Low levels of a power-law potential in two dimensions, bounded by tangent power laws

In the continuum in two dimensions, H = −∇² + V(r) (ħ = 1, mass ½), with V(r) = r^(2/3). A level (n,ℓ) has n radial nodes and angular momentum ℓ. Bound (0,0), (0,1), (1,0), (1,1), (0,3), (2,0), (1,2), (0,4) and (2,1), with errors relative to each level's kinetic energy.

Bounds are rounded outwards (lower ones down, upper ones up). Errors and gaps come from the printed numbers.

Here V′ = 2/(3r^(1/3)) is positive, and V″ = −2/(9r^(4/3)). If V is a convex function of h(r), each tangent c + a h lies below V and bounds every level from below, by min–max. Concavity gives upper bounds. Any contact radius t is valid. The tables round the best t, and give the tangent's a and c, the level in the potential a h, and the bound that results. Errors are measured from the middle of the node count's intervals, in the last table.

For h = −1/r, rV″ + 2V′ = 10/(9r^(1/3)) is positive, so V is convex in h. Then a = 2t^(5/3)/3 and c = 5t^(2/3)/3. The Coulomb levels give E ≥ c − 0.25a²/N², with N = n + ℓ + 0.5. This is best where t³V′ = 2t^(8/3)/3 equals 2N².
level | N | t | a | c | level of a h | lower | error
(0,0) | 0.5 | 0.9 | 0.5593 | 1.5536 | −0.3128 | 1.240 | 91%
(0,1) | 1.5 | 2 | 2.116535 | 2.64567 | −0.49775 | 2.147 | 38%
(1,0) | 1.5 | 2 | 2.116535 | 2.64567 | −0.49775 | 2.147 | 95%
(1,1) | 2.5 | 3 | 4.1602 | 3.4668 | −0.6923 | 2.774 | 63%
(0,3) | 3.5 | 3.9 | 6.442 | 4.1294 | −0.8469 | 3.282 | 17%
(2,0) | 2.5 | 3 | 4.1602 | 3.4668 | −0.6923 | 2.774 | 96%
(1,2) | 3.5 | 3.9 | 6.442 | 4.1294 | −0.8469 | 3.282 | 48%
(0,4) | 4.5 | 4.7 | 8.7917 | 4.6764 | −0.9542 | 3.722 | 14%
(2,1) | 3.5 | 3.9 | 6.442 | 4.129 | −0.847 | 3.28 | 74%

For h = r², rV″ − V′ = −8/(9r^(1/3)) is negative, so V is concave in h. Then a = 1/(3t^(4/3)) and c = 2t^(2/3)/3. The oscillator gives E ≤ c + M√a, with M = 4n + 2ℓ + 2. This is best where t³V′ = 2t^(8/3)/3 equals 0.5M².
level | M | t | a | c | level of a h | upper | error
(0,0) | 2 | 1.51 | 0.1924 | 0.8775 | 0.8773 | 1.755 | 38%
(0,1) | 4 | 2.5 | 0.098241 | 1.2280 | 1.2537 | 2.482 | 19%
(1,0) | 6 | 3.4 | 0.065199 | 1.5074 | 1.5320 | 3.040 | 31%
(1,1) | 8 | 4.3 | 0.047671 | 1.7629 | 1.7467 | 3.510 | 26%
(0,3) | 8 | 4.3 | 0.047671 | 1.7629 | 1.7467 | 3.510 | 9.3%
(2,0) | 10 | 5 | 0.038987 | 1.9493 | 1.9745 | 3.924 | 31%
(1,2) | 10 | 5 | 0.038987 | 1.9493 | 1.9745 | 3.924 | 21%
(0,4) | 10 | 5 | 0.038987 | 1.9493 | 1.9745 | 3.924 | 7.4%
(2,1) | 12 | 5.8 | 0.03199 | 2.152 | 2.146 | 4.30 | 28%

For h = √r, rV″ + V′/2 = 1/(9r^(1/3)) is positive, so V is convex in h. Then a = 4t^(1/6)/3 and c = −t^(2/3)/3. By scaling, E ≥ c + ε a^(4/5), where ε is a node-count bound for −∇² + √r.
level | ε | t | a | c | level of a h | lower | error
(0,0) | 1.5157 | 1.29 | 1.3911 | −0.3950 | 1.9738 | 1.578 | 6.3%
(0,1) | 2.0862 | 2.3 | 1.5319 | −0.5808 | 2.9345 | 2.353 | 3.0%
(1,0) | 2.3827 | 3 | 1.60125 | −0.6934 | 3.4725 | 2.779 | 5.6%
(1,1) | 2.7077 | 3.8 | 1.6656 | −0.8117 | 4.0725 | 3.260 | 4.4%
(0,3) | 2.8118 | 4.1 | 1.68682 | −0.8539 | 4.2721 | 3.418 | 1.4%
(2,0) | 2.928 | 4.4 | 1.7068 | −0.8950 | 4.4907 | 3.595 | 5.5%
(1,2) | 2.9914 | 4.6 | 1.71948 | −0.9220 | 4.6152 | 3.693 | 3.4%
(0,4) | 3.0874 | 4.9 | 1.73769 | −0.9616 | 4.8036 | 3.842 | 1.1%
(2,1) | 3.1707 | 5.1 | 1.74931 | −0.98763 | 4.95962 | 3.971 | 4.8%

For h = r, V″ = −2/(9r^(4/3)) is negative, so V is concave in h. Then a = 2/(3t^(1/3)) and c = t^(2/3)/3. By scaling, E ≤ c + ε a^(2/3), where ε is a node-count bound for −∇² + r.
level | ε | t | a | c | level of a h | upper | error
(0,0) | 1.7373 | 1.37 | 0.60025 | 0.4112 | 1.2362 | 1.648 | 11%
(0,1) | 2.8721 | 2.4 | 0.49793 | 0.5975 | 1.8043 | 2.402 | 5.3%
(1,0) | 3.6703 | 3.2 | 0.45240 | 0.7238 | 2.1630 | 2.887 | 9.8%
(1,1) | 4.4931 | 4 | 0.41997 | 0.8399 | 2.5198 | 3.360 | 7.8%
(0,3) | 4.6582 | 4.2 | 0.41320 | 0.8677 | 2.5842 | 3.452 | 2.6%
(2,0) | 5.1698 | 4.7 | 0.39799 | 0.9353 | 2.7972 | 3.733 | 9.6%
(1,2) | 5.263 | 4.8 | 0.39521 | 0.9485 | 2.8343 | 3.783 | 6.2%
(0,4) | 5.4291 | 4.9 | 0.392503 | 0.96163 | 2.91043 | 3.873 | 2.1%
(2,1) | 5.8672 | 5.4 | 0.37999 | 1.0260 | 3.0781 | 4.105 | 8.6%

A validated node count gives the true levels. They are shown with the gap between the best bounds above and the uncertified kinetic energy and mean radius:
level | E between | envelope gap | ⟨T⟩ | ⟨r⟩
(0,0) | 1.6031 and 1.6032 | 17% | 0.401 | 1.39
(0,1) | 2.3705 and 2.3706 | 8.3% | 0.593 | 2.44
(1,0) | 2.8181 and 2.8182 | 15% | 0.705 | 3.22
(1,1) | 3.2960 and 3.2961 | 12% | 0.824 | 4.04
(0,3) | 3.4299 and 3.4300 | 4.0% | 0.857 | 4.18
(2,0) | 3.6455 and 3.6456 | 15% | 0.911 | 4.73
(1,2) | 3.7249 and 3.7250 | 9.7% | 0.931 | 4.82
(0,4) | 3.8523 and 3.8524 | 3.2% | 0.963 | 4.96
(2,1) | 4.0194 and 4.0195 | 13% | 1.00 | 5.45

Of the eight steps between these levels in order of energy, the envelopes prove (0,0) < (0,1), (0,1) < (1,0), (1,0) < (1,1), (1,1) < (0,3), (0,3) < (2,0), (1,2) < (0,4) and (0,4) < (2,1).